Contact forces on a line: energy bounds for AAABC with masses 1 : 2 : 3

Particles on a continuous line, at zero total momentum, have H = Σpᵢ²/2mᵢ − Σgᵢⱼ δ(xᵢ − xⱼ), with ħ = 1, masses m_A = 1, m_B = 2 and m_C = 3, and couplings g_AA = −1, g_AB = 3, g_AC = 2 and g_BC = 4. Like particles are bosons. Bound the bottom E of the spectrum of AAABC, and test its stability.

Bounds given as decimals are rounded outwards (lower ones down, upper ones up), and decimal values of ε down. Percentages come from the printed numbers.

Pairs. If the kinetic energy is shared out as Σaᵢⱼpᵢⱼ², with pᵢⱼ conjugate to xᵢ − xⱼ, each attractive pair contributes at least −g²/4a. With μ the reduced mass, the naive a = 1/(8μ) drops the pairs' overall motion, and Hall and Post's a = (mᵢ + mⱼ)/(2μΣm) does not. Their optimized version also mixes spectators' momenta into each pᵢⱼ (particles are numbered alphabetically). Percentages are gaps to the best upper bound, relative to its size.
The attractive pairs AB, AC and BC get a = (3/16, 1/6, 5/48) and E ≥ 3 × (−12) + 3 × (−6) − 192/5 = −462/5 (225%), or a = (9/32, 1/3, 25/96) and E ≥ 3 × (−8) + 3 × (−3) − 384/25 = −1209/25 (70%). With p₁₄ = (p₁ − p₄)/2 − (24/73)(p₂ + p₃) − (23/73)p₅, p₁₅ = (p₁ − p₅)/2 − (49/144)(p₂ + p₃) − (47/144)p₄ and p₄₅ = (p₄ − p₅)/2 − (1/52)(p₁ + p₂ + p₃), the shares can be a = (0.43909, 0.27999, 0.34629), rounded down, and E ≥ −37.64 (32%).

Orderings. Cut space into the orderings of the particles, and split each contact's g into shares y and y′ for the two orderings that meet there. In one ordering, give the particles numbers u that step up by y from left to right. Completing the squares |∂ᵢΨ + 2mᵢuᵢΨ|², with Σmu shifted to 0, absorbs those shares and leaves the energy ε = −2[Σmu² − (Σmu)²/Σm], so E ≥ min ε. One choice is y = g/2. Another is Barta's, 2mᵢuᵢ = −∂ᵢ ln ψ for ψ = exp(−Σκᵢⱼ|xᵢ − xⱼ|) with κ = μg, and then ε is ψ's local energy. Mirror images are counted together.
Here κ = −1/2 (AA), 2 (AB), 3/2 (AC) and 24/5 (BC).
ordering | ε for y = g/2 | 2mu from ψ | its ε
AAABC | −115/4 | −5/2, −7/2, −9/2, 6/5, 93/10 | −683/20
AAACB | −271/16 | −5/2, −7/2, −9/2, −3/10, 54/5 | −971/20
AABAC | −607/16 | −5/2, −7/2, −14/5, −1/2, 93/10 | −103/4
AABCA | −607/16 | −5/2, −7/2, −14/5, 63/10, 5/2 | −419/20
AACAB | −391/16 | −5/2, −7/2, −33/10, −3/2, 54/5 | −827/20
AACBA | −34 | −5/2, −7/2, −33/10, 34/5, 5/2 | −103/4
ABAAC | −91/4 | −5/2, −34/5, 1/2, −1/2, 93/10 | −587/20
ABACA | −163/4 | −5/2, −34/5, 1/2, 63/10, 5/2 | −491/20
ACAAB | −247/16 | −5/2, −63/10, −1/2, −3/2, 54/5 | −803/20
BAAAC | −103/16 | −54/5, 3/2, 1/2, −1/2, 93/10 | −899/20
Halving is limited by ABACA, where u = (0, 3/2, 3, 4, 5) and E ≥ −2[173/2 − 23²/8] = −163/4 (43%). Barta's choice is limited by AAACB, and gives E ≥ −971/20 (71%).

Best shares. Maximizing min ε, with y + y′ ≥ g at each contact, is a convex problem, whose solution is rounded here. The last column compares its multipliers with the orderings' probabilities in the best one-term trial state, each rounded so that they add up to 1.
ordering | y | ε | probability
AAABC | −0.5, −0.5, 1.76, 1.78 | −28.93 | 0.086 / 0.070
AAACB | −0.5, −0.5, 1.69, 2.22 | −29.03 | 0.098 / 0.067
AABAC | −0.5, 0.93, 1.24, 1.26 | −29.06 | 0.075 / 0.074
AABCA | −0.5, 1.15, 1.93, 0.74 | −29.01 | 0.193 / 0.229
AACAB | −0.5, 1.01, 0.31, 2.48 | −29.12 | 0.089 / 0.069
AACBA | −0.5, 1.23, 2.07, 0.52 | −28.96 | 0.200 / 0.224
ABAAC | 0.19, 2.07, −0.5, 1.44 | −29.00 | 0.049 / 0.050
ABACA | 0.34, 1.85, 0.77, 0.56 | −29.12 | 0.133 / 0.154
ACAAB | 0.41, 0.99, −0.5, 2.66 | −28.89 | 0.057 / 0.048
BAAAC | 2.81, −0.5, −0.5, 1.59 | −29.02 | 0.020 / 0.015
So E ≥ −29.12, and with six decimals in y, E ≥ −29.02 (2.1%, 0.09 s).

Upper bounds. The state exp(−Σ c × gap between neighbours) is continuous if each rate c depends only on the two groups that the gap separates, and an ordering then has weight Π1/c, as does its mirror image.
Barta's ψ has c = 5/2 (A|AABC), 54/5 (B|AAAC), 93/10 (C|AAAB), 6 (AA|ABC), 93/10 (AB|AAC), 44/5 (AC|AAB) and 21/2 (BC|AAA), and the weighted mean of its ε gives E ≤ −27.74. Rates (3, 9.7, 9.3, 6.4, 9.5, 9.3, 9.8) give −28.31, and a sum of six such terms gives −28.42 (4.6 s).

Result. The same method bounds the fragments, whose energies are the break-up thresholds. For the whole cluster, −29.02 ≤ E ≤ −28.42. The thresholds obey E(AABC) ≥ −23.80, E(ABC) + E(AA) ≥ −17.36, E(AAA) + E(BC) ≥ −9.60 and E(AAAB) ≥ −7.12, and the rest are no lower than the last, so AAABC is stable by at least 4.6.